IMS localization for one electron and a row of nuclei

(a) One electron has H = −∇² − Σ2Zᵢ/rᵢ in Rydberg units, with fixed charges Z = (1, 3, 1) on a line at x = (0, 9/2, 9). Enclose its lowest energy E₀, without the nuclei's repulsion.
(b) As in (a), with x = (0, 15, 30).

Bounds are rounded outwards (lower ones down, upper ones up), and each ramp's cost is rounded up. Percentage gaps come from the rounded numbers as printed.

(a) Sharing the kinetic energy in proportion to the charges gives the united atom's energy. The united atom gives E₀ ≥ −(1 + 3 + 1)² = −25. To use the distances, write H = ΣJHJ − Σ|∇J|² for cut-offs J on overlapping slabs, with ΣJ² = 1. A cosine ramp of width w costs π²/(4w²) < 5/(2w²), and a slab pays for its narrower ramp. With the kinetic energy a slab's own nucleus gives at least −Z², and each other one at least −2Z over its distance from the slab.

With the ramps on [2, 7/2] and [11/2, 7], the slabs give
  around x = 0: −1 − 6 − 4/11 − 10/9 = −839/99 > −8.48
  around x = 9/2: −9 − 1 − 1 − 10/9 = −109/9 > −12.12
  around x = 9: −1 − 4/11 − 6 − 10/9 = −839/99 > −8.48
and E₀ is at least the least of these.

The 1s state of charge Z has ⟨1/r⟩ = 1/R − (1/R + Z)e^(−2ZR) about a point at distance R. The 1s state at x = 9/2 gives E₀ ≤ −9 − 4/9 + 58e^(−27)/9 − 4/9 + 58e^(−27)/9 < −9.88.

So −12.12 ≤ E₀ ≤ −9.88, a gap of 23% of the upper bound's size.

(b) The united atom gives E₀ ≥ −(1 + 3 + 1)² = −25.

With the ramps on [9, 14] and [16, 21], the slabs give
  around x = 0: −1 − 6 − 1/8 − 1/10 = −289/40 = −7.225
  around x = 15: −9 − 2/9 − 2/9 − 1/10 = −859/90 > −9.545
  around x = 30: −1 − 1/8 − 6 − 1/10 = −289/40 = −7.225
and E₀ is at least the least of these.

The 1s state at x = 15 gives E₀ ≤ −9 − 2/15 + 92e^(−90)/15 − 2/15 + 92e^(−90)/15 < −9.266.

So −9.545 ≤ E₀ ≤ −9.266, a gap of 3.0% of the upper bound's size.